Delsarte–Yudin and Cohn–Woo three-point bounds for 19 particles on the sphere S⁴ with the Riesz repulsion 1/r⁶

N = 19 classical particles lie on the unit sphere in ℝ⁵, and r is the chord between two. The energy E sums 1/r⁶ over all 171 pairs, and E₀ is its minimum.

Bounds are rounded outwards (lower ones down, upper ones up). The percentages that pairs and triples leave or close come from the printed bounds, and shares of the slack are rounded so that they add up.

With t = x·y = 1 − r²/2, a pair has f(t) = 1/(2 − 2t)³. The zonal polynomials of S⁴ are P₁ = t, P₂ = (5t² − 1)/4, P₃ = (7t³ − 3t)/4, P₄ = (21t⁴ − 14t² + 1)/8, … By the addition theorem, each structure factor S_k = 1 + (2/19) Σ_pairs P_k(t) is a sum of squares. For h = Σ c_k P_k,
E = 180.5 c₀ − 9.5 h(1) + Σ_pairs (f − h) + 9.5 Σ_(k≥1) c_k S_k,
so E₀ ≥ 180.5 c₀ − 9.5 h(1) if h ≤ f and c₁, c₂, … ≥ 0.

Where should h touch f? The uniform moments are ⟨t^j⟩ = 0, 1/5, 0, 3/35, … If S₁ to S_m vanished, a particle's 18 partners would have Σ t^j = 19⟨t^j⟩ − 1 = −1, 14/5, −1, 22/35, … up to j = m. Rule m, the Gauss or Radau quadrature for these sums, puts w partners at each root t of a polynomial. As f's derivatives are nonnegative, its Hermite interpolant there is an h ≤ f. Each has c_k ≥ 0, and proves E₀ ≥ 9.5 Σ w f. The last column is the rule's own 1 + Σ w P_(m+1)(t), which no real configuration can make negative. All entries are calculated from the unrounded t and w.
m | polynomial | t (w) | f(t) | lower bound | S_(m+1)
1 | 18t + 1 | −1/18 (18) | 0.1063 | 18.1 | −3.4
2 | (t + 1)(85t − 9) | −1 (2.63), 0.106 (15.37) | 0.01563, 0.1749 | 25.92 | −2.8
3 | 65t² + 20t − 9 | −0.557 (6.8), 0.249 (11.2) | 0.03315, 0.2949 | 33.50 | 0.18
At m = 4 the rule needs w = −0.24 at t = −1. Rule 3 has S₅ = 2.7, S₆ = 1.5, S₇ = −0.21, S₈ = 0.91, S₉ = 1.3. Imposing S_k ≥ 0 up to k = 16 gives 33.74.

For an explicit h of degree 3, round the nodes to −0.55, −0.55, 0.25, 0.25 (doubled where h is tangent). Calculated unrounded and shown to 4 decimals, f's divided differences are
order 0: 0.0336, 0.0336, 0.2963, 0.2963
order 1: 0.065, 0.3284, 1.1852
order 2: 0.3293, 1.071
order 3: 0.9271
h = 0.0336 + 0.065(t + 0.55) + 0.3293(t + 0.55)² + 0.9271(t + 0.55)²(t − 0.25)
= 0.0988 + 0.4527t + 1.1173t² + 0.9271t³
= 0.3223 + 0.85 P₁ + 0.8939 P₂ + 0.5298 P₃.
Here f − h = (t + 0.55)²(t − 0.25)² f⁽⁴⁾(ξ)/24 ≥ 0, h(1) = 2.596 and E₀ ≥ 33.5.

Could real particles follow rule 3? Call its shells A, B. The polynomials ℓ_a = Σ ℓ_ak P_k that are 1 on shell a and 0 on the others are 0.309 − 1.2418 P₁, 0.691 + 1.2418 P₁. Sums of their products would be uniform averages, so a pair in shell c, at t, would carry 19 Σ ℓ_ak ℓ_bk P_k(t)/n_k − ℓ_a(1)δ_bc − ℓ_b(1)δ_ac triangles with the other sides a and b, where n_k = 1, 5 counts harmonics. The table uses the unrounded t and ℓ.
ab on c | Gram determinant | count
AA on A | −0.274 | 0.418
AB on A | 0.473 | 5.385
BB on A | 0.498 | 5.812
AA on B | 0.473 | 3.272
AB on B | 0.498 | 3.531
BB on B | 0.845 | 6.665
The count is positive, although a negative determinant forbids the triangle, for AA on A. About one particle, each of its B partners would see others at azimuthal cosines −0.659 (×3.531), 0.199 (×6.665), so (from the unrounded values) their structure factors on S³ would start 0, 0, 0.08, 0.89, 2.78, 0.62, −0.14, first negative at k = 7.

For three distinct particles x, y, z let u = x·y, v = x·z, p = y·z − uv and q = (1 − u²)(1 − v²). The zonal polynomials of the azimuths about x become Q₀ = 1, Q₁ = p, Q₂ = (4p² − q)/3, Q₃ = 2p³ − pq, Q₄ = (16p⁴ − 12p²q + q²)/5, Q₅ = (16p⁵ − 16p³q + 3pq²)/3, … Averaged over triples, M_k[i, j] = 17⟨u^i v^j Q_k⟩ + ⟨u^(i+j) (1 − u²)^k⟩ is positive semidefinite, by the same addition theorem, and the Gram determinant requires q ≥ p². A semidefinite program adds this up to total degree D, and interval arithmetic verifies its bound.
D | moments | nearest shells t (w) with w > 0.06, uncertified | lower bound | seconds
6 | 22 | −0.61 (4), −0.44 (3), 0.25 (11) | no gain | 0.3
8 | 40 | −0.61 (4), −0.44 (3), 0.25 (11) | no gain | 0.2
10 | 66 | −0.72 (0.9), −0.52 (5.8), −0.18 (0.5), 0.26 (10.7), 0.37 (0.1) | 33.932 | 0.9
12 | 101 | −0.66 (1.6), −0.53 (4.7), −0.31 (0.8), −0.03 (0.3), 0.26 (10.6) | 33.968 | 1.7
14 | 146 | …, −0.63 (2.7), −0.49 (3.7), −0.19 (0.7), 0.26 (10), 0.3 (0.7) | 33.991 | 9.7
16 | 203 | …, −0.51 (4), −0.26 (0.9), 0.02 (0.3), 0.26 (10.1), 0.3 (0.5) | 34.019 | 21

The best of 1000 numerical descents has, numerically, 5 kinds of site (6 + 4 + 4 + 4 + 1), with t from −0.696 to 0.329. Its verified energy gives 34.019 ≤ E₀ ≤ 34.903. Pairs alone leave 3.3% of the upper bound. Triples close 0% of that at D = 6, 0% at D = 8, 16.5% at D = 10, 19.6% at D = 12, 21.6% at D = 14 and 24.0% at D = 16, leaving 2.5%.

At D = 10 the gain over pairs (uncertified) falls to under 1% without q ≥ p², 78% without M₀, 19% without M₁ and under 1% without M₂. It stays above 95% without any one of M₃, M₄ and M₅. At D = 16, S₁ to S₇ are 0, 0.00011, 0.014, 0.29, 2.5, 1.5, 0.092 in the relaxed optimum (where 0 means under 10⁻⁴) and 0.00068, 0.014, 0.072, 0.29, 2.4, 1.5, 0.17 in the trial. On the trial, the certificate's slack comes from penalized triangles (48%), M₂ (32%), M₁ (12%) and smaller terms (8%). No pair's slack can exceed the gap, so interval bounds on it show that a ground state has every r ≥ 0.61.